The C6–C7 spin correlation in borepin from energy bounds alone

Borepin, C₆H₇B, is the planar ring BH–CH–CH–CH–CH–CH–CH, numbered 1 to 7 in that order. The ring atoms lie on a circle in the yz plane, with z pointing from its centre to B1 and numbers increasing from +z towards +y, and outside bonds are radial. Its bonds, and their symmetric copies, are B1–C2 = 1.53, C2–C3 = 1.38, C3–C4 = 1.42, C4–C5 = 1.38, B–H = 1.19 and C–H = 1.09 Å. Ĥ is the Coulomb Hamiltonian of 6 π electrons (42 more are frozen) in 7 orbitals: π₁² π₂² π₃² of Hartree–Fock (RHF) in cc-pVDZ, and the 4 virtual π combinations closest to the STO-3G space. Its rounded integrals define a finite-basis problem, not the continuum one. Energies are in mEh, with totals counted from E(RHF) = −255.954 Eh. The Fock levels are π₁ −479 (25% each on C4 and C5), π₂ −373 (28% each on C3 and C6), π₃ −315, π₄ 151 (25% each on C2 and C7), π₅ 170 (42% on B1), π₆ 417 (25% each on C4 and C5) and π₇ 442 (41% on B1). Percentages are uncertified weights of orbitals on atoms and, below, of vectors in excitations i → a of the RHF determinant (only the largest are listed).

ψ is the lowest of 254 ¹A₁ states (in C₂v), and A is the C6–C7 spin correlation, the scalar product of the π spins on the two atoms, averaged over its C₂v images. Operators are projected on these states. Atomic orbitals are the valence STO-3G functions, projected on the active orbitals and Löwdin-orthogonalized. Enclose ⟨A⟩ in ψ from the concavity of the lowest energy of Ĥ + λA, using a sharp floor under the second level and these trial states, found anew at each λ in fixed orbitals: configuration interaction truncated by excitation rank. Bounds are rounded outwards. Widths are taken from the printed bounds; other table entries, intermediate steps and diagnostics use unrounded values.

As exceptions, the worked example's bounds on ⟨A⟩, its δ, each λ* and ratios quoted in the text come from the printed numbers. The Ritz bound U is rounded up, and Temple's L down.

The RHF value is −0.244. A's spectrum lies between A₋ = −0.75 and A₊ = 0.25. With ψ as a trial state, the lowest ¹A₁ level of Ĥ + λ(A + 0.24) obeys E₀(λ) ≤ E₀(0) + λ(⟨A⟩ + 0.24). So ⟨A⟩ is enclosed by a Ritz bound U ≥ E₀(0) and Temple's L = E − σ²/(β − E) ≤ E₀(±λ), where E and σ are a trial state's mean energy and spread. β is the second level (at λ = 0, 46% π₃ → π₅) rounded down, and is proved by an untimed Cholesky factorization after lifting the lowest state. λ is in mEh.

CISDT (131 functions) has U = −69.2. At λ = 500, L = −152.26 − 140.84²/(143 + 152.26) ≈ −219.5, so ⟨A⟩ ≥ −0.24 + (−219.5 + 69.2)/500 ≈ −0.55. At λ = −200, L = −58.13 − 55.105²/(124 + 58.13) ≈ −74.9, so ⟨A⟩ ≤ −0.24 + (−69.2 + 74.9)/200 ≈ −0.21.
λ | E | σ | β | L | ⟨A⟩
−1000 | −201.8 | 103 | −54 | −273.3 | ≤ −0.03
−500 | −76.5 | 56.0 | 60 | −99.5 | ≤ −0.17
−200 | −58.1 | 55.1 | 124 | −74.9 | ≤ −0.21
−100 | −61.7 | 62.2 | 141 | −80.8 | ≤ −0.12
−50 | −65.0 | 66.7 | 148 | −85.9 | ≤ 0.10
0 | −69.2 | 71.7 | 154 | −92.3 | –
100 | −80.3 | 83.1 | 163 | −108.8 | ≥ −0.64
200 | −94.5 | 96.0 | 166 | −130.0 | ≥ −0.55
500 | −152.3 | 141 | 143 | −219.5 | ≥ −0.55
1000 | −282.4 | 227 | 32 | −446.1 | ≥ −0.62
2000 | −605.1 | 413 | −329 | −1221.6 | ≥ −0.82

Summed over excited states, the uncertified curvature −E₀″(0) is χ = 2×0.168²/227 (46% π₃ → π₅) + 2×0.0787²/470 (33% π₁ → π₅) + 2×0.0723²/644 (18% π₂² → π₄²) + 2×0.0791²/948 (16% π₂ π₃ → π₆ π₇) + … ≈ 0.000391. If the uncertainty δ = U − L(0) = 23.1 and χ stayed constant, ±λ would give a width of 2δ/λ + χλ, which is least, 0.27, at λ* = √(46.2/0.000391) ≈ 340. Of the actual 0.34, rounding aside, about 54% comes from the errors of L, 38% from curvature and the rest from the error of U. Upper bounds E cannot replace L: doing so at λ = ±20 would claim [−0.3376, −0.3305], and miss the true −0.3448.

For each trial space, trying round λ in a range set by λ*, the excitation gap and A's spread, and with the width in units of 0.101, the distance from RHF's −0.244 to the uncertified true −0.345:
trial | dimension | ms each | δ | λ* | best λ tried | lower | upper | width
RHF | 1 | <0.1 | 350 | 1300 | ±500 | A₋ | A₊ | 9.9
CISD | 49 | 0.2 | 27 | 370 | 500, −200 | −0.56 | −0.18 | 3.8
CISDT | 131 | 0.4 | 23 | 340 | 500, −200 | −0.55 | −0.21 | 3.4
CISDTQ | 218 | 1 | 0.57 | 54 | ±50 | −0.369 | −0.325 | 0.44
CISDTQ5 | 248 | 1 | 0.45 | 48 | ±50 | −0.366 | −0.327 | 0.39

From CISDT to CISDTQ5, δ shrinks 51-fold and the width 8.7-fold. The RHF value, −0.2438, is first excluded by CISDTQ, and CISDTQ5 proves that correlation in this space lowers ⟨A⟩ by 0.083 to 0.123. ⟨A⟩ is negative, as CISD is the first to prove. Since separable states of two orbitals cannot go below −1/4, these two are entangled.